Combining N-representability conditions on a budget: the valence electrons of AlN at 1.95 Å

AlN, with its nuclei 1.95 Å apart along z. We keep 8 electrons in 8 localized RHF/cc-pVDZ orbitals, and freeze the other 12. Filled in the mean field: 1 = s(N), 2 = px(N), 3 = py(N), 4 = s(Al). Empty: 5 = pz(N), 6 = px(Al), 7 = py(Al), 8 = pz(Al).

H = Σ h_pq E_pq + ½ Σ (pq|rs)(E_pq E_rs − δ_qr E_ps), where E_pq = a_p†a_q + b_p†b_q, and a and b annihilate up and down electrons. Our bounds are for this finite model, defined by these rounded integrals, with h_pq = h_qp, (pq|rs) = (qp|rs) = (rs|pq) and all others zero. Repulsion integrals under 10 were replaced by their mean field. All energies are in millihartree.
h11 = −4203, h22 = −3492, h33 = −3492, h44 = −2279, h55 = −3709, h66 = −2082, h77 = −2082, h88 = −2104, h14 = −203, h15 = 159, h18 = 381, h26 = 532, h37 = 532, h45 = 489, h48 = −334, h58 = −12
(11|11) = 663, (11|22) = 589, (11|33) = 589, (11|44) = 259, (11|55) = 658, (11|66) = 283, (11|77) = 283, (11|88) = 304, (22|22) = 567, (22|33) = 514, (22|44) = 255, (22|55) = 566, (22|66) = 284, (22|77) = 270, (22|88) = 293, (33|33) = 567, (33|44) = 255, (33|55) = 566, (33|66) = 270, (33|77) = 284, (33|88) = 293, (44|44) = 355, (44|55) = 263, (44|66) = 309, (44|77) = 309, (44|88) = 316, (55|55) = 707, (55|66) = 281, (55|77) = 281, (55|88) = 302, (66|66) = 304, (66|77) = 274, (66|88) = 282, (77|77) = 304, (77|88) = 282, (88|88) = 310
(12|12) = 114, (13|13) = 114, (14|14) = 13, (15|15) = 131, (16|16) = 17, (17|17) = 17, (18|18) = 33, (23|23) = 27, (24|24) = 10, (25|25) = 29, (26|26) = 57, (28|28) = 14, (34|34) = 10, (35|35) = 29, (37|37) = 57, (38|38) = 14, (45|45) = 38, (46|46) = 58, (47|47) = 58, (48|48) = 56, (56|56) = 10, (57|57) = 10, (58|58) = 14, (67|67) = 15, (68|68) = 19, (78|78) = 19
(11|14) = 21, (11|15) = −19, (11|18) = −99, (11|26) = −132, (11|37) = −132, (11|45) = −106, (11|48) = 57, (11|58) = 28, (22|14) = 19, (22|15) = −17, (22|18) = −80, (22|26) = −119, (22|37) = −104, (22|45) = −84, (22|48) = 55, (22|58) = 23, (33|14) = 19, (33|15) = −17, (33|18) = −80, (33|26) = −104, (33|37) = −119, (33|45) = −84, (33|48) = 55, (33|58) = 23, (44|15) = −36, (44|18) = 12, (44|26) = 18, (44|37) = 18, (44|45) = 23, (55|14) = 16, (55|18) = −101, (55|26) = −127, (55|37) = −127, (55|45) = −115, (55|48) = 52, (55|58) = 29, (66|15) = −24, (66|48) = 14, (77|15) = −24, (77|48) = 14, (88|14) = 14, (88|15) = −42, (88|48) = 12
(12|16) = −41, (12|28) = −15, (12|46) = 14, (12|68) = 23, (13|17) = −41, (13|38) = −15, (13|47) = 14, (13|78) = 23, (14|15) = −36, (14|48) = 14, (15|58) = −29, (18|26) = 38, (18|37) = 38, (18|45) = 26, (18|58) = −10, (24|46) = 18, (25|56) = −10, (26|37) = 47, (26|45) = 37, (28|46) = 11, (34|47) = 18, (35|57) = −10, (37|45) = 37, (38|47) = 11, (45|48) = −18, (46|56) = 16, (47|57) = 16

What is the best lower bound on the energy E of the lowest singlet that we can find, if the conditions that we add to P, Q and G may cost 4000 in all? The variational 2-RDM (two-electron reduced density matrix) lower bound, or bootstrap, is a semidefinite program. Its unknowns are the one- and two-body moments (expectation values), and it minimizes ⟨H⟩ under conditions that the true state meets. The moments that it finds, the minimizer, need not be those of any state. They can be taken real, and averaged over spin rotations and the changes of orbitals' signs that leave H unchanged. We start with the sum rules ⟨N⟩ = 8, ⟨E_pq N⟩ = 8⟨E_pq⟩ and ⟨S²⟩ = 0, and with ⟨O†O⟩ ≥ 0 for every O that removes two electrons (the P condition), adds two (Q) or moves one (G).

For orbital 1, say, n1 = E11, m1 = 2 − n1, S1 is its spin, and z1, s1 and d1 project on zero, single and double occupation. A configuration lists the number of electrons in each orbital. The upper bound comes from a truncated configuration-interaction (CI) trial state, here CISDT (up to three electrons moved from 22220000), at −15622.999. Its main configurations, with their weights rounded down, are 22220000 65.4%, 22211000 8.2%, 21211100 5.3%, 22111010 5.3%, 21220100 2.7%, 22120010 2.7%. We build several such states with the help of full CI, which is affordable here, and pick one with a small error. Full CI also guides the search, by showing how much is left to gain. Numbers are computed in floating point unless they are called proved. Proved bounds are rounded outwards. Unproved energies and gains can be off by 1 in their last digit, as we round them so that they add up. Working uses the printed numbers, an expectation value given without working uses the unrounded moments, and a 0 may be a small number rounded.

P, Q and G give −15679.103, which leaves a gap of 56.104. We show a few of the moments, rounded, in units of 10⁻³. We mostly pick ones that differ a lot from the trial state's, or that a test below depends on.
moment | meaning | trial state | minimizer
d6 | px(Al) doubly occupied | 10 | 44
m2 | holes in px(N) | 128 | 370
n5 | electrons in pz(N) | 265 | 605
m3n7 | holes in py(N) times electrons in py(Al) | 128 | 265
m4n5 | holes in s(Al) times electrons in pz(N) | 258 | 433
m4n8 | holes in s(Al) times electrons in pz(Al) | 63 | 147
E85 | an electron from pz(N) to pz(Al) | −87 | −222
Against the trial state, the minimizer changes the terms of H that move no electrons by +71.20. Among the others, it saves most on moving an electron from pz(N) to pz(Al) (−38.87).
With K = n5 + n6 + n7 + n8 electrons excited, ⟨K(K − 1)⟩/⟨K⟩ would be 1 for double excitations alone. It is 0.81 in the trial state and 1.60 in the minimizer, whose excitations come in larger bunches.

Erdahl's T1 condition is ⟨O†O + OO†⟩ ≥ 0 for any sum O of products of three annihilators. The three-body terms cancel. T2 is like T1, but for products of a creator followed by two annihilators. The negative eigenvalues of the whole T1 matrix, over spin orbitals, add up to −1830 in those units, with most weight on products of the orbitals 236 (8%), 237 (8%), 456 (7%) and 457 (7%). Those of T2 add up to −7366, led by 6†37 (2%), 7†26 (2%), 6†26 (2%) and 7†37 (2%).

To find the numbered tests, we scan thousands of simple inequalities at the minimizer, and pick a few that it breaks, favouring short ones with a large estimated gain.

(1) An odd number of electrons in s(Al), pz(N) and pz(Al) leaves a net spin. With Y = m4 − n5 − n8 + 1 and T = S4 + S5 + S8, Y + 2Tz is odd, so its square is at least 1, and averaging over rotations gives 3Y² + 4T² ≥ 3.
⟨Y²⟩ = ⟨1 + 3 m4 − n5 − n8 + 2 z4 + 2 d5 + 2 d8 − 2 m4n5 − 2 m4n8 + 2 n5n8⟩ = 1000 + 3(344) − 605 − 159 + 2(70) + 2(108) + 2(22) − 2(433) − 2(147) + 2(84) = 676
⟨T²⟩ = ⟨¾ s4 + ¾ s5 + ¾ s8 + 2 S4·S5 + 2 S4·S8 + 2 S5·S8⟩ = ¾(205) + ¾(389) + ¾(116) + 2(−138) + 2(−7) + 2(−44) = 154.5
⟨3Y² + 4T² − 3⟩ = 3(676) + 4(154.5) − 3000 = −354, which is impossible. The trial state gives 236.

(2) The spin of px(Al) can't pair fully with px(N) and pz(N) at once. They have spin j ≤ 1, and its product with a spin ½ is at least −(j + 1)/2. So S6·(S2 + S5) ≥ −s6.
⟨s6 + S2·S6 + S5·S6⟩ = 95 + (−73) + (−41) = −19, which is impossible. The trial state gives 14.4.

(3) An odd number of electrons in px(N), py(N) and py(Al) leaves a net spin. With Y = m2 + m3 − n7 − 1 and T = S2 + S3 + S7, Y + 2Tz is odd, so 3Y² + 4T² ≥ 3.
⟨Y²⟩ = ⟨1 − m2 − m3 + 3 n7 + 2 z2 + 2 z3 + 2 d7 + 2 m2m3 − 2 m2n7 − 2 m3n7⟩ = 1000 − 370 − 370 + 3(183) + 2(87) + 2(87) + 2(44) + 2(49) − 2(112) − 2(265) = 589
⟨T²⟩ = ⟨¾ s2 + ¾ s3 + ¾ s7 + 2 S2·S3 + 2 S2·S7 + 2 S3·S7⟩ = ¾(196) + ¾(196) + ¾(95) + 2(3) + 2(−18) + 2(−73) ≈ 189
⟨3Y² + 4T² − 3⟩ = 3(589) + 4(189) − 3000 = −477, which is impossible. The trial state gives 129.

(4) W = 3 S2·S6 − 5 S6·S7 vanishes unless px(Al) has an unpaired electron. If only orbital 2 has one too, W ≥ −9/4, and if only 7 has, W ≥ −5/4. If both have, W is −½ in the quartet and −3 or 4 in the doublets. So W ≥ −3 s6.
⟨3 s6 + 3 S2·S6 − 5 S6·S7⟩ = 3(95) + 3(−73) − 5(32) = −94, which is impossible. The trial state gives 96.

Braces limit O to some orbitals. Three sets in braces give the orbitals for each of O's three factors. Doublet or quartet limits O to that spin. We can ask that a few orbitals have a positive reduced density matrix, with only the electron numbers and spins that the other orbitals can complete. Its higher moments are new unknowns, shared with any other condition on those orbitals.
A condition's cost is its number of Lagrange multipliers: one for an equation or inequality, and r(r + 1)/2 for each spin block with r rows, which makes 6304 for P, Q and G. Its least eigenvalue is that of its matrix at the current minimizer, in the moments' units, with a row for each distinct product of operators. Its gain is the rise in the bound when we add it and solve again. A density matrix has a row for each allowed state. Higher moments are chosen to make the least eigenvalue as large as possible, even where kept conditions share them.
These are the candidates, each tried on its own. Some come from the tests. The others are of types drawn at random, with any orbitals picked from many choices for a large estimated gain, at this minimizer or at the one with another candidate added.
condition | cost | least eigenvalue | gain
(a) density matrix of {4,5,8} | 105 | −1.0 | 1.316
(b) (2) for every choice of orbitals | 168 | – | 0.501
(c) T2 on {3,6,7} | 423 | −40 | 2.010
(d) density matrix of {2,3,6,7} | 945 | −1.2 | 7.144
(e) T1 on {4,5}{1,4,5,8}{2,3,6,7} | 1386 | −40 | 4.929
(f) quartet T2 on {2,4,5,6,7,8}†{2,4,6,7}{3,4,6,7} | 1830 | −31 | 5.394
(g) quartet T2 on {3,4,6,7}†{2,3,4,6,7}{3,4,5,6,7} | 1830 | −31 | 4.971
(h) T2 on {1,4,5,8}†{1,4,5}{4,5,8} | 1896 | −16 | 4.120

Do the gains add? We try some pairs.
conditions | cost | sum of their gains | gain together
(a) and (b) | 273 | 1.817 | 1.896
(a) and (c) | 528 | 3.326 | 3.142
(a) and (d) | 1050 | 8.460 | 8.110
(a) and (h) | 2001 | 5.436 | 4.927
(b) and (c) | 591 | 2.511 | 2.111
(c) and (d) | 1368 | 9.154 | 7.144
(d) and (e) | 2331 | 12.073 | 10.150
(e) and (f) | 3216 | 10.323 | 9.056
(e) and (g) | 3216 | 9.900 | 8.970
(e) and (h) | 3282 | 9.049 | 8.566
(f) and (g) | 3660 | 10.365 | 6.725
(f) and (h) | 3726 | 9.514 | 9.097
Of these pairs, (f) and (g) overlap most, by 3.640. (a) and (b) help each other most, by 0.079.

These are all the combinations that fit the budget and leave no room for another candidate.
conditions | cost | sum of their gains | gain together
(a), (b), (c), (d) and (e) | 3027 | 15.900 | 10.939
(a), (b), (c), (d) and (f) | 3471 | 16.365 | 10.724
(a), (b), (c), (d) and (g) | 3471 | 15.942 | 9.589
(a), (b), (c), (d) and (h) | 3537 | 15.091 | 11.658
(a), (b), (c), (e) and (f) | 3912 | 14.150 | 9.852
(a), (b), (c), (e) and (g) | 3912 | 13.727 | 9.806
(a), (b), (c), (e) and (h) | 3978 | 12.876 | 10.361
(a), (b), (f) and (g) | 3933 | 12.182 | 8.313
(a), (b), (f) and (h) | 3999 | 11.331 | 9.988
(a), (b), (g) and (h) | 3999 | 10.908 | 9.905
We keep (a), (b), (c), (d) and (h). Adding up the separate gains would have chosen (a), (b), (c), (d) and (f), and lost 0.934.

The gap is now 44.446. What is still wrong with the minimizer?
moment | meaning | trial state | minimizer
d7 | py(Al) doubly occupied | 10 | 31
m2 | holes in px(N) | 128 | 306
n5 | electrons in pz(N) | 265 | 509
S4·S7 | spin correlation of s(Al) and py(Al) | 12 | 26
E85 | an electron from pz(N) to pz(Al) | −87 | −183
Against the trial state, the minimizer changes the terms of H that move no electrons by +52.58. Among the others, it saves most on moving an electron from pz(N) to pz(Al) (−27.26), then two electrons from px(N) and py(N) to px(Al) and py(Al) (−12.99).
⟨K(K − 1)⟩/⟨K⟩ is 1.45, against 0.81 in the trial state.

The negative eigenvalues of T1 add up to −784, led by 456 (7%), 457 (7%), 238 (5%) and 458 (4%). Those of T2 add up to −3553, led by 4†45 (2%), 4†24 (2%), 4†34 (2%) and 4†46 (2%).

(5) W = S3·S7 − S4·S7 vanishes unless py(Al) has an unpaired electron. If only orbital 3 has one too, W ≥ −¾, and if only 4 has, W ≥ −¼. If both have, W is 0 in the quartet and ±½√3 in the doublets. So, rounding down, W ≥ −⅞ s7.
⟨⅞ s7 + S3·S7 − S4·S7⟩ = ⅞(114) + (−82) − 26 = −8.25, which is impossible. The trial state gives 7.7.

T2′ extends T2 by letting each of its two squares add its own single annihilators, on any of the same orbitals, to O.
Leaving out each addition in turn would lose 0.396, 0.000, 0.000, 4.752 and 3.535. So T2 on {3,6,7}, for one, could now be dropped. For comparison, P, Q and G would leave 37.290 with all of T1 at a cost of 15792, or 17.340 with all of T2′ at a cost of 164856.

For the conditions that we kept, the Lagrange multipliers write H as a constant plus terms with nonnegative expectation values (a sum-of-squares certificate, too long to print). Rounding them and the trial state, checking in exact arithmetic and rounding the result outwards proves −15667.446 ≤ E ≤ −15622.999.
Evaluating the certificate in the trial state shows where the remaining gap is, rounded so as to add up: 3.355 in P, 4.918 in Q, 30.075 in G, 1.562 in the density matrix of {4,5,8}, 2.049 in the density matrix of {2,3,6,7} and 2.487 in T2 on {1,4,5,8}†{1,4,5}{4,5,8}. The other conditions have under 0.001 each. Full CI gives −15634.258, so 11.259 of the gap is the trial state's own error.